Order of two Bloch levels at M in a hexagonal lattice with space group P3̄c1

A particle in the infinite continuum has H = −∇² + V, with

V = 0.6 C₁ + 0.3 C₂
C₁ = cos 2x + cos 2y + cos(2x − 2y)
C₂ = cos(3x − 2y + z) − cos(3x − y − z) − cos(2x − 3y + z) + cos(2x + y − z) + cos(x − 3y − z) − cos(x + 2y + z)

The coordinates are the phases bᵢ·r of the cell's reciprocal basis, so ∇² = ∂x² + ∂x∂y + ∂y² + 1.5∂z², with energies in units of ħ²b₁²/2m. Reciprocal vectors G = (h, j, l) have integer entries, and |G|² = h² + hj + j² + 1.5l².

At Bloch vector k = (1/2, 0, 0), sector A is even under (x, y, z) → (−x, −y, −z) and (−x, −x + y, −z + π). Sector B is even under (x, x − y, z + π), and odd under (−x, −x + y, −z + π). Bound their lowest levels, E_A and E_B, and Δ = E_B − E_A.

Bounds are rounded outwards (lower ones down, upper ones up), and each term in a sum's upper bound is rounded up. Percentages, and bounds on Δ for this V, come from the printed numbers.

Term by term V ≥ −(0.6×3 + 0.3×6) = −3.6, and subdividing the cell proves V ≥ v = −1.87.

Sector A has symmetrized waves of kinetic energy 0.25, 0.75, 1.75, …, of which eleven are needed.

function | kinetic energy t | mean square
f₁ = cos(x/2) | 0.25 | 1/2
f₂ = cos(3x/2) | 2.25 | 1/2
f₃ = cos(3x/2 − 2y) + cos(x/2 − 2y) | 3.25 | 1
f₄ = cos(5x/2 − 2y) + cos(x/2 + 2y) | 5.25 | 1
f₅ = cos(5x/2) | 6.25 | 1/2
f₆ = cos(5x/2 − y − z) − cos(3x/2 + y − z) | 6.25 | 1
f₇ = cos(5x/2 − 2y + z) − cos(x/2 + 2y + z) | 6.75 | 1
f₈ = sin(3x/2 − 3y) sin z | 8.25 | 1/4
f₉ = cos(5x/2 − 3y + z) − cos(x/2 − 3y − z) | 9.25 | 1
f₁₀ = cos(7x/2 − 2y + z) − cos(3x/2 + 2y + z) | 10.75 | 1
f₁₁ = cos(7x/2 − y − z) − cos(5x/2 + y − z) | 11.25 | 1

C₁f₁ = (1/2) f₂ + (1/2) f₃ + (1/2) f₄ + (1/2) f₅
C₂f₁ = −(1/2) f₆ + (1/2) f₇ + f₈ − (1/2) f₉ + (1/2) f₁₀ − (1/2) f₁₁
Vf₁ = 0.3 f₂ + 0.3 f₃ + 0.3 f₄ + 0.3 f₅ − 0.15 f₆ + 0.15 f₇ + 0.3 f₈ − 0.15 f₉ + 0.15 f₁₀ − 0.15 f₁₁

So f₁ has energy θ = 0.25, and squared couplings (after normalization) w₂ = 0.3² = 0.09, w₃ = 0.3²×2 = 0.18, w₄ = 0.3²×2 = 0.18, w₅ = 0.3² = 0.09, w₆ = 0.15²×2 = 0.045, w₇ = 0.15²×2 = 0.045, w₈ = 0.3²/2 = 0.045, w₉ = 0.15²×2 = 0.045, w₁₀ = 0.15²×2 = 0.045 and w₁₁ = 0.15²×2 = 0.045. W = V − v is nonnegative with mean 1.87 in f₁, so Cauchy–Schwarz gives W ≥ |Wf₁⟩⟨Wf₁|/⟨f₁, Wf₁⟩ (Aronszajn). This rank-one term lifts the lowest level of −∇² + v from −1.62 to at least E, for any E between that and the next level, −1.12, at which Σ w/(t + v − E) ≤ 1.87²/(E + 1.62) − 1.87. At E = −1.13 the left side is 0.09/1.51 + 0.18/2.51 + 0.18/4.51 + 0.135/5.51 + 0.045/6.01 + 0.045/7.51 + 0.045/8.51 + 0.045/10.01 + 0.045/10.51 ≤ 0.060 + 0.072 + 0.040 + 0.025 + 0.008 + 0.006 + 0.006 + 0.005 + 0.005 = 0.227 and the right is at least 5.266, so E_A ≥ −1.13. V averages 0 in f₃, so f₁ + u f₃ has energy (0.25 + 1.2 u + 6.5 u²)/(1 + 2 u²), and u = −0.098 gives E_A ≤ 0.20.

Sector B starts at t = 0.25, 1.75, 2.25, …, of which eleven are needed.

function | t | mean square
g₁ = sin(x/2) | 0.25 | 1/2
g₂ = sin(3x/2) | 2.25 | 1/2
g₃ = sin(3x/2 − 2y) − sin(x/2 − 2y) | 3.25 | 1
g₄ = sin(5x/2 − 2y) + sin(x/2 + 2y) | 5.25 | 1
g₅ = sin(5x/2) | 6.25 | 1/2
g₆ = sin(5x/2 − y − z) − sin(3x/2 + y − z) | 6.25 | 1
g₇ = sin(5x/2 − 2y + z) − sin(x/2 + 2y + z) | 6.75 | 1
g₈ = sin(3x/2 − 3y) cos z | 8.25 | 1/4
g₉ = sin(5x/2 − 3y + z) + sin(x/2 − 3y − z) | 9.25 | 1
g₁₀ = sin(7x/2 − 2y + z) − sin(3x/2 + 2y + z) | 10.75 | 1
g₁₁ = sin(7x/2 − y − z) − sin(5x/2 + y − z) | 11.25 | 1

C₁g₁ = −(1/2) g₂ − (1/2) g₃ + (1/2) g₄ + (1/2) g₅
C₂g₁ = (1/2) g₆ − (1/2) g₇ + g₈ − (1/2) g₉ + (1/2) g₁₀ − (1/2) g₁₁
Vg₁ = −0.3 g₂ − 0.3 g₃ + 0.3 g₄ + 0.3 g₅ + 0.15 g₆ − 0.15 g₇ + 0.3 g₈ − 0.15 g₉ + 0.15 g₁₀ − 0.15 g₁₁

Here θ = 0.25, and w₂ = 0.3² = 0.09, w₃ = 0.3²×2 = 0.18, w₄ = 0.3²×2 = 0.18, w₅ = 0.3² = 0.09, w₆ = 0.15²×2 = 0.045, w₇ = 0.15²×2 = 0.045, w₈ = 0.3²/2 = 0.045, w₉ = 0.15²×2 = 0.045, w₁₀ = 0.15²×2 = 0.045 and w₁₁ = 0.15²×2 = 0.045. Now W has mean 1.87, and E = −0.13 lies between −1.62 and −0.12. The sum is 0.09/0.51 + 0.18/1.51 + 0.18/3.51 + 0.135/4.51 + 0.045/5.01 + 0.045/6.51 + 0.045/7.51 + 0.045/9.01 + 0.045/9.51 ≤ 0.177 + 0.120 + 0.052 + 0.030 + 0.009 + 0.007 + 0.006 + 0.005 + 0.005 = 0.411, against 1.87²/1.49 − 1.87 ≥ 0.476, so E_B ≥ −0.13. V averages 0 in g₃, so g₁ + u g₃ has energy (0.25 − 1.2 u + 6.5 u²)/(1 + 2 u²), and u = 0.098 gives E_B ≤ 0.20.

So far −0.33 ≤ Δ ≤ 1.33, which leaves the order open. Now let P project on a sector's n functions of least kinetic energy, listed above or not. Ritz's upper bound ignores the rest. Schur's lower bound keeps the couplings to them, but lowers V to −1.87 among them. Aronszajn's lowers W = V + 1.87 ≥ 0 to WP(PWP)⁻¹PW, and also bounds the second level, which Temple's inequality needs.

sector | n | Ritz (upper) | Schur | Aronszajn | Temple | (upper − best lower)/splitting | time
A | 1 | 0.25 | −1.13 | −1.13 | no bound | 3.6×10⁴% | 4 ms
A | 3 | 0.25 | −0.15 | −0.10 | −5.99 | 9083% | 4 ms
A | 8 | 0.17 | 0.05 | 0.05 | −1.36 | 3114% | 4 ms
A | 21 | 0.108 | 0.081 | 0.082 | −0.378 | 675% | 7 ms
A | 48 | 0.08712 | 0.08639 | 0.08641 | 0.06218 | 18% | 15 ms
A | 108 | 0.086557 | 0.086473 | 0.086474 | 0.082222 | 2.2% | 41 ms
A | 222 | 0.08648098 | 0.08648005 | 0.08648005 | 0.08640471 | 0.024% | 0.1 s
B | 1 | 0.25 | −0.15 | −0.13 | no bound | 9862% | 5 ms
B | 4 | 0.21 | −0.02 | 0.01 | −0.47 | 5190% | 4 ms
B | 10 | 0.163 | 0.055 | 0.063 | −0.256 | 2595% | 6 ms
B | 22 | 0.110 | 0.085 | 0.086 | −0.040 | 623% | 8 ms
B | 51 | 0.09100 | 0.09024 | 0.09026 | 0.08156 | 19% | 14 ms
B | 119 | 0.090372 | 0.090330 | 0.090330 | 0.089550 | 1.1% | 48 ms
B | 219 | 0.09033426 | 0.09033348 | 0.09033348 | 0.09031132 | 0.020% | 0.1 s

Hence 0.00385250 ≤ Δ ≤ 0.00385421, and A is lower. The table's percentages take the splitting as 0.003853355. Among all the levels at this k (uncertified), E_A is band 1 and E_B is band 2.

First-order perturbation theory gives Δ = 0, missing the splitting. Second order gives 0.25 − 0.09/2 − 0.18/3 − 0.18/5 − 0.135/6 − 0.045/6.5 − 0.045/8 − 0.045/9 − 0.045/10.5 − 0.045/11 ≈ 0.06058 for A, which is provably too low, by about 672% of |Δ|. For B it gives 0.25 − 0.09/2 − 0.18/3 − 0.18/5 − 0.135/6 − 0.045/6.5 − 0.045/8 − 0.045/9 − 0.045/10.5 − 0.045/11 ≈ 0.06058, which is provably too low, by about 772% of |Δ|.

With λV in place of V, second order predicts Δ ≈ 0 at every λ.

λ | certified Δ
−1 | [−0.00625, −0.00624]
0.25 | [0.000078, 0.000079]
0.5 | [0.000577, 0.000578]
1 | [0.00385, 0.00386]
2 | [0.0217, 0.0219]
4 | [0.0865, 0.0882]